The vertical singlet–triplet gap of SiP⁻, by partitioning

SiP⁻ has a bond of 2.01 Å, with z pointing from Si to P. Ĥ is the Coulomb Hamiltonian of 10 electrons (20 more are frozen) in 8 orbitals: 7σ² 8σ² 9σ² 3π⁴ of Hartree–Fock (RHF) in aug-cc-pVDZ, and the 3 virtual combinations closest to the STO-3G space. Its rounded integrals define a finite-basis problem, not the continuum one. Energies are in mEh, with totals counted from E(RHF) = −629.673 Eh. The Fock levels are 7σ −580 (66% on P), 8σ −302 (56% on Si), 9σ −130 (55% on Si), 3π −106 (65% on P), 4π 377 (65% on Si) and 10σ 685 (55% on Si). Percentages are uncertified weights of orbitals on atoms and, below, of vectors in excitations i → a of the RHF determinant (only the largest are listed). The active orbitals are then relaxed to minimize the mean energy of the two states below (CASSCF), and keep their names.

Bound G = E(triplet) − E(singlet) between the lowest states of each spin in these orbitals (labels in C₂v), from growing sets of perturbatively selected configurations. Bounds are rounded outwards. Widths are taken from the printed bounds; other table entries, intermediate steps and diagnostics use unrounded values.

As an exception, the bounds on G come from the printed bounds on the two energies. The Ritz bound U is rounded up.

Each set starts from the heaviest configuration in its spin's lowest state, as found by an untimed diagonalization. The kept configurations give a Ritz bound U, with residual r. Replacing Ĥ's block among the others by anything smaller gives a lower bound, as a small Schur complement. Two choices are a flat floor q, and a scaled diagonal U + κ(D − U), with D each configuration's mean energy. The best q and κ are found from that whole block, and proved by Cholesky factorizations. For small r, the scaled bound is usually about U − e₂/κ, where e₂ = Σr²/(D − U) is the second-order correction.

The singlet (328 ¹A₁ states) starts from RHF's occupations. Its largest second-order terms are 66.4 (3π² → 4π²), 27.0 (9σ 3π → 4π 10σ) and 6.56 (8σ² → 4π²). With a residual norm of 248.52 and q = 80, the flat bound is 41.55 − √(38.45² + 248.52²) ≈ −210.0.
kept | ms | U | ‖r‖ | q | flat bound | e₂ | κ | scaled bound | state that limits κ
1 | 31 | 3.2 | 249 | 80 | −210.0 | 121 | 0.29 | −176.1 | 90% 3π → 4π
4 | 30 | −28.2 | 191 | 81 | −176.5 | 51.2 | 0.36 | −131.2 | 89% 3π → 4π
12 | 30 | −52.3 | 144 | 135 | −145.9 | 20.4 | 0.49 | −95.8 | 65% 3π → 4π
33 | 27 | −65.6 | 82.0 | 256 | −89.7 | 5.76 | 0.64 | −75.2 | 16% 8σ 9σ 3π → 4π³
74 | 32 | −69.7 | 46.6 | 449 | −74.5 | 1.52 | 0.69 | −72.1 | 18% 9σ² 3π → 4π³
152 | 54 | −70.91 | 21.8 | 698 | −71.59 | 0.278 | 0.74 | −71.31 | 20% 7σ 9σ 3π² → 4π⁴
With 74 kept, the scaled bound is 0.92 under the uncertified −71.184, and the flat one 3.3.

The triplet (360 ³A₁ states) starts from 3π → 4π. Left outside is a state that is 94% 3π → 4π, too low for a useful κ. With a residual norm of 183.57 and q = 37, the flat bound is 57.73 − √(20.73² + 183.57²) ≈ −127.1.
kept | ms | U | ‖r‖ | q | flat bound | e₂ | κ | scaled bound | state that limits κ
1 | 17 | 78.5 | 184 | 37 | −127.1 | – | – | – | 94% 3π → 4π
12 | 35 | 49.1 | 143 | 181 | −48.3 | 26.3 | 0.50 | −1.8 | 92% 3π² → 4π²
13 | 33 | 43.6 | 137 | 181 | −41.5 | 21.3 | 0.51 | 5.2 | 92% 3π² → 4π²
37 | 37 | 33.2 | 105 | 183 | −23.2 | 10.5 | 0.54 | 14.1 | 93% 3π² → 4π²
79 | 39 | 25.1 | 53.8 | 189 | 3.8 | 2.37 | 0.60 | 20.9 | 96% 3π² → 4π²
169 | 68 | 23.14 | 25.9 | 592 | 21.84 | 0.476 | 0.73 | 22.43 | 31% 7σ 9σ → 4π²
With 79 kept, the scaled bound is 1.7 under the uncertified 22.640, and the flat one 19. Plain U − e₂ is no bound: with 12 kept it gives 22.8, above that 22.640. Ignoring the signs outside the kept 79, as Gershgorin's discs do, would cut κ from 0.60 to 0.07.

Factorizations show that no other symmetry of either spin in this space falls below its bound. Row by row, with the better lower bound, G lies in [−130.3, 254.6], [26.4, 180.3], [57.5, 139.4], [79.7, 108.4], [90.6, 97.2] and [93.34, 94.45]. The last is [2.539, 2.571] eV, with a width of 1.2% of the uncertified |G| = 93.82 mEh. In this space the singlet is lower, as row 2 is the first to show.

Varying Si–P, with new orbitals and about 45% kept:
Si–P | singlet | energy | triplet | energy | G
1.70 Å | ¹A₁, 94% RHF's occupations | [27.25, 27.48] | ³B₂, 93% 9σ → 4π | [144.05, 144.37] | [116.57, 117.12]
2.01 Å | ¹A₁, 89% RHF's occupations | [−71.31, −70.91] | ³A₁, 93% 3π → 4π | [22.43, 23.14] | [93.34, 94.45]
2.40 Å | ¹A₁, 81% RHF's occupations | [−47.64, −46.88] | ³A₁, 88% 3π → 4π | [2.6, 4.1] | [49.48, 51.74]
2.70 Å | ¹A₁, 69% RHF's occupations | [−9.4, −8.1] | ³A₁, 79% 3π → 4π | [18.8, 20.2] | [26.9, 29.6]
3.20 Å | ¹A₁, 21% 9σ 3π → 4π 10σ | [38.7, 40.5] | ³A₁, 27% 3π → 4π | [48.1, 49.2] | [7.6, 10.5]

So G falls at each step from 1.70 Å to 3.20 Å.